Quenched free energy of a disordered Blume–Capel chain

An infinite chain has spins σ = 0, ±1. A step adds a spin, with weight x^(1 + σσ′) for its bond, times u if it is ±1 or v if it is 0. Steps are independently of type A with (u, v) = (4, 1) or B with (u, v) = (1, 4), equally likely, and x = 2 throughout. Bound γ = lim ⟨ln Z⟩/N = −βf per step.

Bounds are rounded outwards (lower ones down, upper ones up), as are the least and greatest ratios below. Gaps come from the printed numbers.

The state is the last spin, ±1 or 0. From the old state (row) to the new (column), the transfer matrices are A = [20 2; 16 2] and B = [5 8; 4 8].

By Jensen, averaging Z itself bounds γ from above: (1/2)A + (1/2)B = [25 10; 20 10]/2 has the characteristic polynomial 2λ² − 35λ + 25 and top eigenvalue (35 + 5√41)/4 ≈ 16.7539, so γ ≤ 2.8187. Multiplying each type's matrix by some c > 0 only adds ⟨ln c⟩ to γ, but can improve this annealed bound (Morita). Annealing shifts the types' frequencies to 0.641 and 0.359, and c = (3, 5) counters that. It gives [85 46; 68 46]/2, with eigenvalue (131 + √14033)/4 ≈ 62.3652, and subtracting (1/2) ln 3 + (1/2) ln 5 leaves γ ≤ 2.7790. Such weights on runs of 2, 3 and 4 steps give 2.7785505, 2.7785503 and 2.7785503. From below, ln Z is convex in the entries' logarithms, so each entry may be replaced by its geometric mean: [10 4; 8 4] has eigenvalue 13.4031, and γ ≥ 2.5954.

End the product of matrices with the column e = (1, 1), which doesn't change γ. A step M after the k steps W multiplies Z by a weighted mean of the ratios of WMe's components to We's, whatever came earlier. So the mean logarithms of the least and greatest ratio bound γ.
k = 0: Ae = (22, 18): 18 to 22; Be = (13, 12): 12 to 13. So (1/2) ln 18 + (1/2) ln 12 ≤ γ ≤ (1/2) ln 22 + (1/2) ln 13, or 2.687 ≤ γ ≤ 2.828.
k = 1: AAe = (476, 388): 194/9 to 238/11; ABe = (284, 232): 116/9 to 142/11; BAe = (254, 232): 58/3 to 254/13; BBe = (161, 148): 37/3 to 161/13. So (1/4) ln(194/9) + (1/4) ln(116/9) + (1/4) ln(58/3) + (1/4) ln(37/3) ≤ γ ≤ (1/4) ln(238/11) + (1/4) ln(142/11) + (1/4) ln(254/13) + (1/4) ln(161/13), or 2.7752 ≤ γ ≤ 2.7803.
k = 2: AAAe = (10296, 8392): 2098/97 to 21.631; AABe = (6144, 5008): 1252/97 to 12.908; ABAe = (5544, 4528): 566/29 to 1386/71; ABBe = (3516, 2872): 359/29 to 879/71; BAAe = (5484, 5008): 626/29 to 21.591; BABe = (3276, 2992): 374/29 to 12.898; BBAe = (3126, 2872): 718/37 to 19.417; BBBe = (1989, 1828): 457/37 to 12.355. The unrounded ratios give 2.77843 ≤ γ ≤ 2.77862.
k = 3: AAAAe = (222704, 181520): 21.630 to 21.631; AAABe = (132896, 108320): 12.907 to 12.908; AABAe = (119936, 97760): 19.520 to 937/48; AABBe = (76064, 62000): 12.380 to 12.381; ABAAe = (119696, 97760): 21.590 to 21.591; ABABe = (71504, 58400): 12.897 to 12.898; ABBAe = (68264, 55760): 19.415 to 19.416; ABBBe = (43436, 35480): 12.353 to 12.354; BAAAe = (118616, 108320): 21.629 to 21.630; BAABe = (70784, 64640): 12.907 to 12.908; BABAe = (63944, 58400): 19.518 to 19.519; BABBe = (40556, 37040): 12.379 to 12.380; BBAAe = (67484, 62000): 21.587 to 21.588; BBABe = (40316, 37040): 12.896 to 12.897; BBBAe = (38606, 35480): 19.409 to 19.410; BBBBe = (24569, 22580): 12.352 to 12.353. The unrounded ratios give 2.7785461 ≤ γ ≤ 2.7785525.

Gaps are relative to the plain annealed bound's excess over the last row's midpoint, 0.0401.
k | sequences | γ ≥ | γ ≤ | gap | time
3 | 16 | 2.7785461 | 2.7785525 | 0.016% | <0.01 s
4 | 32 | 2.77855013 | 2.77855036 | 0.00057% | <0.01 s
5 | 64 | 2.778550275 | 2.778550284 | 2.2×10⁻⁵% | <0.01 s

The periodic chain AB = [108 176; 88 144] grows at 2.7642 per step, below γ. Long pure stretches, with eigenvalues 11 + √113 and (13 + √137)/2, give 2.7940, above γ.